Ranking seven arrangements of LiHe₂H⁶⁺ at R = 1.25 bohr

Two electrons move in the continuum around fixed charges Z = 3, 2, 2 and 1. In atomic units Ĥ is the sum of h = −∇²/2 − ΣZ/r for each electron and the Coulomb energies among the electrons and among the centres. With R = 1.25, the shapes are:
(a) He(1), Li, H and He(2) lie on a line in that order, with spacings R, 2R/3 and R (C∞v)
(b) He(1), Li, He(2) and H lie on a line in that order, with spacings R, 2R/3 and R (C∞v)
(c) Li, H, He(1) and He(2) lie on a line in that order, with spacings R, 2R/3 and R (C∞v)
(d) Li, He(1), H and He(2) lie on a line in that order, with spacings R, 2R/3 and R (C∞v)
(e) Li, He(1), He(2) and H lie on a line in that order, with spacings R, 2R/3 and R (C∞v)
(f) He(1), He(2), Li and H lie on a line in that order, with spacings R, 3R/2 and R (C∞v)
(g) He(1), Li, H and He(2) lie on a line in that order, with spacings R, 3R/2 and R (C∞v)
How are their lowest singlets and triplets ordered?

Bounds are rounded outwards (lower ones down, upper ones up). Widths come from the printed bounds.

Each shape's own Coulomb energy, and certified bounds on its lowest one-electron levels, are:

shape | centres' energy | lower bounds on the levels of h
(a) | 3/0.8333 + 2/1.25 + 6/1.25 + 2/2.0833 + 6/2.0833 + 4/3.3333 ≈ 15.040 | 1σ −8.289, 2σ −5.471, 3σ −5.004
(b) | 6/0.8333 + 2/1.25 + 6/1.25 + 3/2.0833 + 4/2.0833 + 2/3.3333 ≈ 17.560 | 1σ −9.101, 2σ −6.163, 3σ −5.173
(c) | 2/0.8333 + 3/1.25 + 4/1.25 + 2/2.0833 + 6/2.0833 + 6/3.3333 ≈ 13.640 | 1σ −6.950, 2σ −6.218, 3σ −4.821
(d) | 2/0.8333 + 2/1.25 + 6/1.25 + 3/2.0833 + 4/2.0833 + 6/3.3333 ≈ 13.960 | 1σ −7.366, 2σ −6.112, 3σ −4.787
(e) | 4/0.8333 + 2/1.25 + 6/1.25 + 2/2.0833 + 6/2.0833 + 3/3.3333 ≈ 15.940 | 1σ −7.697, 2σ −6.955, 3σ −4.955
(f) | 3/1.25 + 4/1.25 + 6/1.875 + 2/3.125 + 6/3.125 + 2/4.375 ≈ 11.817 | 1σ −7.016, 2σ −5.595, 3σ −4.347
(g) | 2/1.25 + 6/1.25 + 3/1.875 + 2/3.125 + 6/3.125 + 4/4.375 ≈ 11.474 | 1σ −7.329, 2σ −4.893, 3σ −4.417

The electrons' repulsion is positive, so filling those levels gives a lower bound, called bare. Bazley's bound restores part of the repulsion, by the Cauchy–Schwarz inequality 1/r₁₂ ≥ (Q r₁₂ Q)⁻¹ on a set Q of orbital pairs. Correlated Gaussians give the upper bound. If that lies below Bazley's bound ρ on the next level of the same symmetry (or a later one, if several are treated together), their residual, weighted by the inverse kinetic energy, gives a third lower bound (Temple and Lehmann). The lowest singlet has no node and so is totally symmetric, while for other spins the lower bounds are taken over every symmetry and Gaussians are tried in the likeliest. The leading configurations' weights are uncertified. Energies below include the centres' own, unrounded. Each enclosure's width is divided by the difference between the table's highest and lowest upper bounds, and braces group overlapping enclosures.

singlet | lowest found | bare | Bazley | best enclosure | width
(a) | ¹Σ⁺ (1σ)² 96% | −1.538 | 0.046 | [0.2036289, 0.2037108] | 0.0026%
(b) | ¹Σ⁺ (1σ)² 97% | −0.642 | 0.946 | [1.0693544, 1.0694226] | 0.0022%
(c) | ¹Σ⁺ 1σ 2σ 61% | −0.260 | 0.854 | [0.882321, 0.883214] | 0.029%
(d) | ¹Σ⁺ (1σ)² 85% | −0.772 | 0.510 | [0.579981, 0.580219] | 0.0077%
(e) | ¹Σ⁺ (1σ)² 87% | 0.546 | 1.564 | [1.603603, 1.603991] | 0.013%
(f) | ¹Σ⁺ (1σ)² 77% | −2.215 | −0.692 | [−0.575076, −0.574253] | 0.027%
(g) | ¹Σ⁺ (1σ)² 95% | −3.184 | −1.655 | [−1.4965312, −1.4964888] | 0.0014%

So (g) < (f) < (a) < (d) < (c) < (b) < (e), with (g) the lowest of these by at least 0.9214128. Of 21 comparisons with the upper bounds, the bare bounds settle 7, Bazley's 21 and the best 21. Without the centres' energy the order is (b) < (a) < (e) < (d) < (g) < (c) < (f).

triplet | lowest found | bare | Bazley | best enclosure | width
(a) | ³Σ⁺ 1σ 2σ 94% | 1.280 | 2.019 | [2.04652, 2.04881] | 0.065%
(b) | ³Σ⁺ 1σ 2σ 98% | 2.296 | 3.171 | [3.192209, 3.192821] | 0.017%
(c) | ³Σ⁺ 1σ 2σ 99% | 0.472 | 0.975 | [0.986770, 0.986938] | 0.0048%
(d) | ³Σ⁺ 1σ 2σ 98% | 0.482 | 1.169 | [1.182181, 1.182466] | 0.0081%
(e) | ³Σ⁺ 1σ 2σ 99% | 1.288 | 1.936 | [1.948911, 1.949019] | 0.0031%
(f) | ³Σ⁺ 1σ 2σ 99% | −0.794 | −0.323 | [−0.317440, −0.317300] | 0.0040%
(g) | ³Σ⁺ 1σ 2σ 84% | −0.748 | −0.004 | [0.03947, 0.04046] | 0.028%

So (f) < (g) < (c) < (d) < (e) < (a) < (b), with (f) the lowest of these by at least 0.356770. Of 21 comparisons with the upper bounds, the bare bounds settle 18, Bazley's 21 and the best 21. Without the centres' energy the order is (b) < (e) < (a) < (d) < (c) < (f) < (g).